A wire network of nine cells at flux 1/12 per square

1 2 3 ·
4 2 2 2
5 6 2 7
8 6 6 9

Equal digits mark the unit squares of one cell, and thin wires follow the cells' outlines. With f = 1/12 flux quanta per square, bound the lowest eigenvalue λ of (−i d/ds − a)², where a is the vector potential along a wire and junctions are Kirchhoff. In a superconductor, λ sets the Little–Parks shift of Tc.

Bounds are rounded outwards (lower ones down, upper ones up). Percentages come from the printed bounds.

From the picture's lower left corner, the junctions are at A(1, 4), B(2, 4), C(0, 3), D(1, 3), E(3, 3), F(0, 2), G(1, 2), H(4, 2), I(0, 1), J(1, 1), K(3, 1), L(4, 1), M(1, 0), N(3, 0). A ring of length P whose flux is δ from an integer costs at least (2πδ/P)². Share out each wire's kinetic energy among rings:

cells enclosed | wires | P | flux | level | share | share×level ≥
1 | AC AD CD | 4 | 1/12 | π²/576 | 1/3 | 0.0057
3 | BE BE′ | 4 | 1/12 | π²/576 | 3/4 | 0.0128
7 | HK HL KL | 4 | 1/12 | π²/576 | 1/12 | 0.0014
8 | IJ IM JM | 4 | 1/12 | π²/576 | 1/3 | 0.0057
9 | KL KN LN | 4 | 1/12 | π²/576 | 1/4 | 0.0042
1, 2 | AB AC BE′ CD DG EH GK HK | 14 | 1/2 | π²/196 | 1/6 | 0.0083
1, 4 | AC AD CF DG FG | 6 | 1/6 | π²/324 | 1/12 | 0.0025
2, 3 | AB AD BE DG EH GK HK | 12 | 1/2 | π²/144 | 1/6 | 0.0114
2, 7 | AB AD BE′ DG EH GK HL KL | 12 | 1/2 | π²/144 | 1/12 | 0.0057
5, 8 | FG FI GJ IM JM | 6 | 1/6 | π²/324 | 1/4 | 0.0076
6, 8 | GJ GK IJ IM KN MN | 10 | 1/3 | π²/225 | 1/12 | 0.0036
6, 9 | GJ GK JM KL LN MN | 10 | 1/3 | π²/225 | 1/12 | 0.0036
7, 9 | HK HL KN LN | 6 | 1/6 | π²/324 | 5/12 | 0.0126
1, 4, 5 | AC AD CF DG FI GJ IJ | 8 | 1/4 | π²/256 | 1/4 | 0.0096
4, 5, 8 | CD CF DG FI GJ IM JM | 8 | 1/4 | π²/256 | 1/6 | 0.0064
5, 6, 9 | FG FI GK IJ JM KL LN MN | 12 | 5/12 | 25π²/5184 | 1/12 | 0.0039
2, 3, 4, 7 | AB AD BE CD CF EH FG GK HL KL | 14 | 2/3 | π²/441 | 1/12 | 0.0018
4, 5, 6, 8 | CD CF DG FI GK IM KN MN | 12 | 1/2 | π²/144 | 1/12 | 0.0057
5, 6, 7, 9 | FG FI GK HK HL IJ JM LN MN | 14 | 1/2 | π²/196 | 1/12 | 0.0041
5, 6, 8, 9 | FG FI GK IM KL LN MN | 12 | 1/2 | π²/144 | 1/12 | 0.0057

No wire's shares may exceed 1 in all, and each wire collects share×level from every ring through it. The phase θ is for later.

wire | cells beside it | ℓ | θ = 2πf∫x dy | share used | cost per probability
AB | 2 | 1 | 0 | 1/2 | 0.0083 + 0.0114 + 0.0057 + 0.0018 = 0.0272
AC | 1 | 2 | 0 | 5/6 | 0.0057 + 0.0083 + 0.0025 + 0.0096 = 0.0261
AD | 1, 2 | 1 | −π/6 | 1 | 0.0057 + 0.0025 + 0.0114 + 0.0057 + 0.0096 + 0.0018 = 0.0367
BE | 3 | 2 | −π/2 | 1 | 0.0128 + 0.0114 + 0.0018 = 0.0260
BE′ | 2, 3 | 2 | −π/3 | 1 | 0.0128 + 0.0083 + 0.0057 = 0.0268
CD | 1, 4 | 1 | 0 | 5/6 | 0.0057 + 0.0083 + 0.0064 + 0.0018 + 0.0057 = 0.0279
CF | 4 | 1 | 0 | 2/3 | 0.0025 + 0.0096 + 0.0064 + 0.0018 + 0.0057 = 0.0260
DG | 2, 4 | 1 | −π/6 | 1 | 0.0083 + 0.0025 + 0.0114 + 0.0057 + 0.0096 + 0.0064 + 0.0057 = 0.0496
EH | 2 | 2 | −2π/3 | 1/2 | 0.0083 + 0.0114 + 0.0057 + 0.0018 = 0.0272
FG | 4, 5 | 1 | 0 | 2/3 | 0.0025 + 0.0076 + 0.0039 + 0.0018 + 0.0041 + 0.0057 = 0.0256
FI | 5 | 1 | 0 | 1 | 0.0076 + 0.0096 + 0.0064 + 0.0039 + 0.0057 + 0.0041 + 0.0057 = 0.0430
GJ | 5, 6 | 1 | −π/6 | 5/6 | 0.0076 + 0.0036 + 0.0036 + 0.0096 + 0.0064 = 0.0308
GK | 2, 6 | 3 | −π/3 | 1 | 0.0083 + 0.0114 + 0.0057 + 0.0036 + 0.0036 + 0.0039 + 0.0018 + 0.0057 + 0.0041 + 0.0057 = 0.0538
HK | 2, 7 | 2 | −π/2 | 11/12 | 0.0014 + 0.0083 + 0.0114 + 0.0126 + 0.0041 = 0.0378
HL | 7 | 1 | −2π/3 | 3/4 | 0.0014 + 0.0057 + 0.0126 + 0.0018 + 0.0041 = 0.0256
IJ | 5, 8 | 1 | 0 | 5/6 | 0.0057 + 0.0036 + 0.0096 + 0.0039 + 0.0041 = 0.0269
IM | 8 | 2 | 0 | 1 | 0.0057 + 0.0076 + 0.0036 + 0.0064 + 0.0057 + 0.0057 = 0.0347
JM | 6, 8 | 1 | −π/6 | 1 | 0.0057 + 0.0076 + 0.0036 + 0.0064 + 0.0039 + 0.0041 = 0.0313
KL | 7, 9 | 1 | 0 | 3/4 | 0.0014 + 0.0042 + 0.0057 + 0.0036 + 0.0039 + 0.0018 + 0.0057 = 0.0263
KN | 6, 9 | 1 | −π/2 | 5/6 | 0.0042 + 0.0036 + 0.0126 + 0.0057 = 0.0261
LN | 9 | 2 | −2π/3 | 1 | 0.0042 + 0.0036 + 0.0126 + 0.0039 + 0.0041 + 0.0057 = 0.0341
MN | 6 | 2 | 0 | 1/2 | 0.0036 + 0.0036 + 0.0039 + 0.0057 + 0.0041 + 0.0057 = 0.0266

The cheapest wire bounds the whole, so λ ≥ 0.0256, set by FG and HL. From above, London's trial state has constant modulus. If its phase winds (0, 1, 0, 0, 0, 0, 0, 0, 0) times around the cells, its loop currents 2πj obey Kirchhoff's equations, with lengths as resistances and winding − flux as the source:

4j₁ − j₂ − j₄ = −1/12
−j₁ + 12j₂ − 2j₃ − j₄ − 3j₆ − 2j₇ = 1 − 5/12
−2j₂ + 4j₃ = −1/12
−j₁ − j₂ + 4j₄ − j₅ = −1/12
−j₄ + 4j₅ − j₆ − j₈ = −1/12
−3j₂ − j₅ + 8j₆ − j₈ − j₉ = −1/4
−2j₂ + 4j₇ − j₉ = −1/12
−j₅ − j₆ + 4j₈ = −1/12
−j₆ − j₇ + 4j₉ = −1/12

Thus j ≈ (−0.0198, 0.0334, −0.0041, −0.0291, −0.0468, −0.0337, −0.0122, −0.0410, −0.0323), and Σj×(right side) ≈ 0.04335. Times 4π², over the total length 32, this gives λ ≤ 0.05349. The windings (0, 0, 0, 0, 0, 1, 0, 0, 0) give the next-lowest value, 0.1094.

Solving on each wire gives an exact count. The levels below k² number Σ⌊kℓ/π⌋ plus the negative pivots of the Hermitian matrix with diagonal Σ cot kℓ and off-diagonals −Σexp(iθ)/sin kℓ.

Here every kℓ is below π, so only the pivots count.

k | pivots, A to N | count
0.2215 | 11.0, 6.77, 10.4, 7.82, 2.96, 10.3, 8.20, 6.65, 8.08, 6.59, 11.1, 4.79, 2.53, 0.0017 | 0
0.2216 | 11.0, 6.77, 10.4, 7.82, 2.96, 10.3, 8.19, 6.65, 8.08, 6.59, 11.1, 4.79, 2.52, −0.0052 | 1

The count gives 0.049062 ≤ λ ≤ 0.049107. The rings reach 52% of that upper bound, and London's exceeds it by 8.9%.

The three methods at this and other fields:

flux f | rings' bound, best shares | λ | London's bound | windings
1/20 | 0.0220 | 0.0435 to 0.0436 | 0.0471 | (0, 0, 0, 0, 0, 0, 0, 0, 0)
1/12 | 0.0273 | 0.049062 to 0.049107 | 0.0535 | (0, 1, 0, 0, 0, 0, 0, 0, 0)
1/10 | 0.0327 | 0.0577 to 0.0578 | 0.0637 | (0, 1, 0, 0, 0, 0, 0, 0, 0)
1/5 | 0.0384 | 0.131 to 0.132 | 0.148 | (0, 1, 0, 0, 0, 1, 0, 0, 0)
3/10 | 0.0558 | 0.217 to 0.218 | 0.302 | (0, 2, 0, 0, 0, 1, 0, 0, 0)
2/5 | 0.0384 | 0.301 to 0.302 | 0.430 | (0, 3, 0, 0, 1, 1, 0, 0, 0)
1/2 | 0.0618 | 0.329 to 0.330 | 0.456 | (0, 3, 0, 1, 0, 1, 0, 1, 1)